Critical couplings of the finite-range well (1 − √r)/r^(3/2) in two dimensions, from Birman–Schwinger traces

In the continuum in two dimensions, H = −∇² − g v(r) (ħ = 1, mass ½), with v(r) = (1 − √r)/r^(3/2) for r < 1 and v = 0 beyond. Bound states with |m| = 1 appear at couplings g₁ < g₂ < …. Bound the first two from the sums Tₙ = Σⱼ gⱼ⁻ⁿ, then repeat for |m| = 2 and for |m| = 3.

Bounds are rounded outwards (lower ones down, upper ones up). Percentages come from the printed numbers.

At zero energy the radial function is r f, with f″ + 3f′/r = −g v f and f(0) = 1. It joins 1/r at r = 1 when the Jost function D(g) = f(1) + f′(1)/2 vanishes. In f = Σ(−g)ⁿfₙ, with f₀ = 1, the step from v fₙ to fₙ₊₁ turns r^p into r^(p+2)/((p + 2)(p + 4)). With D = Σ(−g)ⁿdₙ, so that dₙ₊₁ = ∫₀¹ r v fₙ dr/2:

v f₀ = 1/r^(3/2) − 1/r
f₁ = 4√r/5 − r/3
d₁ = 1 − 1/2 = 1/2 = 0.5
v f₁ = 4/(5r) − 17/(15√r) + 1/3
f₂ = 4r/15 − 68r^(3/2)/315 + r²/24
d₂ = 2/5 − 17/45 + 1/12 = 19/180 ≈ 0.1055556
v f₂ = 4/(15√r) − 152/315 + 649√r/2520 − r/24
f₃ = 16r^(3/2)/315 − 19r²/315 + 649r^(5/2)/28350 − r³/360
d₃ = 4/45 − 38/315 + 649/12600 − 1/144 = 323/25200 ≈ 0.01281746
v f₃ = 16/315 − √r/9 + 337r/4050 − 2911r^(3/2)/113400 + r²/360
f₄ = 2r²/315 − 4r^(5/2)/405 + 337r³/60750 − 2911r^(7/2)/2182950 + r⁴/8640
d₄ = 4/315 − 1/45 + 337/24300 − 2911/793800 + 1/2880 = 19519/19051200 ≈ 0.001024555
d₅ = 366581/6286896000, d₆ ≈ 2.489240×10⁻⁶

Decimals are shown rounded, and later steps use unrounded values. D is the determinant Π(1 − g/gⱼ) of a positive kernel, so T₁ = d₁, T₂ = d₁T₁ − 2d₂, and so on by Newton's identities:

T₂ = 1/4 − 19/90 = 7/180 ≈ 0.03888889
T₃ = 7/360 − 19/360 + 323/8400 = 43/8400 ≈ 0.005119048
T₄ = 43/16800 − 133/32400 + 323/50400 − 19519/4762800 = 911/1190700 ≈ 0.0007650962
T₅ ≈ 0.0001199272, T₆ ≈ 0.00001919178

Positivity means Tₙ^(−1/n) < g₁ < Tₙ₋₁/Tₙ. By Bonferroni's inequalities, the first zero of D cut off at order n is a lower bound for odd n and an upper one for even n. A validated node count gives 6.1308 < g₁ < 6.1309, and brackets give each printed bound's relative error, from the middle of that interval.

n | Tₙ^(−1/n) | Tₙ₋₁/Tₙ | zero at order n
1 | 2.00 (67%) | none | 2.00 (67%)
2 | 5.07 (17%) | 12.86 (110%) | none
3 | 5.80 (5.4%) | 7.60 (24%) | 3.47 (43%)
4 | 6.01 (2.0%) | 6.70 (9.3%) | none
5 | 6.084 (0.76%) | 6.38 (4.1%) | 4.93 (20%)
6 | 6.111 (0.32%) | 6.25 (1.9%) | none

Four traces also define a 2×2 Ritz problem, (T₁ − gT₂)(T₃ − gT₄) = (T₂ − gT₃)², or g² − (3145860/60853)g + 17955000/60853 = 0. Its roots G₁ ≈ 6.53313 and G₂ ≈ 45.163 give g₁ ≤ 6.54, 1.4 times closer than T₃/T₄, and g₂ ≤ 45.2. Taking G₂⁻⁴ ≈ 2.40×10⁻⁷ out of T₄ raises that trace's bound from 6.01272 to g₁ ≥ 6.01319, which removes 0.40% of its error. Taking G₁⁻³ ≈ 0.0035862 out of T₃ gives g₂ ≥ 8.6, which is 28% below the node count's g₂ ≈ 11.960.

For |m| = 2, the divisor is (p + 2)(p + 6) and D = f(1) + f′(1)/4:
v f₀ = 1/r^(3/2) − 1/r
f₁ = 4√r/9 − r/5
d₁ = 1/2 − 1/4 = 1/4 = 0.25
v f₁ = 4/(9r) − 29/(45√r) + 1/5
f₂ = 4r/45 − 116r^(3/2)/1485 + r²/60
d₂ = 1/9 − 29/270 + 1/40 = 31/1080 ≈ 0.02870370
v f₂ = 4/(45√r) − 248/1485 + 563√r/5940 − r/60
f₃ = 16r^(3/2)/1485 − 62r²/4455 + 563r^(5/2)/96525 − r³/1260
d₃ = 2/135 − 31/1485 + 563/59400 − 1/720 = 241/118800 ≈ 0.002028620
v f₃ = 16/1485 − 2√r/81 + 5719r/289575 − 17909r^(3/2)/2702700 + r²/1260
f₄ = 4r²/4455 − 8r^(5/2)/5265 + 817r³/868725 − 17909r^(7/2)/70945875 + r⁴/40320
d₄ = 2/1485 − 1/405 + 5719/3474900 − 17909/37837800 + 1/20160 = 271783/2724321600 ≈ 0.00009976172
T₂ = 1/16 − 31/540 = 11/2160 ≈ 0.005092593
T₃ = 11/8640 − 31/4320 + 241/39600 = 29/158400 ≈ 0.0001830808
T₄ = 29/633600 − 341/2332800 + 241/475200 − 271783/681080400 ≈ 7.701948×10⁻⁶
Then g² − 174.1021g + 3477.324 = 0, so 18.9 ≤ g₁ ≤ 23.1 and, from T₄, 22.1 ≤ g₂ ≤ 152.

For |m| = 3, the divisor is (p + 2)(p + 8) and D = f(1) + f′(1)/6:
v f₀ = 1/r^(3/2) − 1/r
f₁ = 4√r/13 − r/7
d₁ = 1/3 − 1/6 = 1/6 ≈ 0.1666667
v f₁ = 4/(13r) − 41/(91√r) + 1/7
f₂ = 4r/91 − 164r^(3/2)/4095 + r²/112
d₂ = 2/39 − 41/819 + 1/84 = 43/3276 ≈ 0.01312576
v f₂ = 4/(91√r) − 344/4095 + 3209√r/65520 − r/112
f₃ = 16r^(3/2)/4095 − 43r²/8190 + 3209r^(5/2)/1392300 − r³/3024
d₃ = 4/819 − 86/12285 + 3209/982800 − 1/2016 = 1283/1965600 ≈ 0.0006527269
d₄ = 64859/2806876800
T₂ = 1/36 − 43/1638 = 5/3276 ≈ 0.001526252
T₃ = 5/19656 − 43/19656 + 1283/655200 = 7/280800 ≈ 0.00002492877
T₄ = 7/1684800 − 215/10732176 + 1283/11793600 − 64859/701719200 = 877/1824469920 ≈ 4.806876×10⁻⁷
Then g² − (27937000/74517)g + 16267.82 = 0, so 37.9 ≤ g₁ ≤ 50.1 and, from T₄, 41.9 ≤ g₂ ≤ 325.

In these two cases node counts give g₁ ≈ 20.207 and 42.236, and g₂ ≈ 30.129 and 56.202, so g₂/g₁ goes from 1.95 to 1.49 and 1.33. Bargmann's 1/T₁ now falls short of g₁ by 80% and 86%, and T₂^(−1/2) by 31% and 39%. These intervals don't order the second |m| = 1 level and the first |m| = 3 level, which the node count puts at g ≈ 11.960 and 42.236.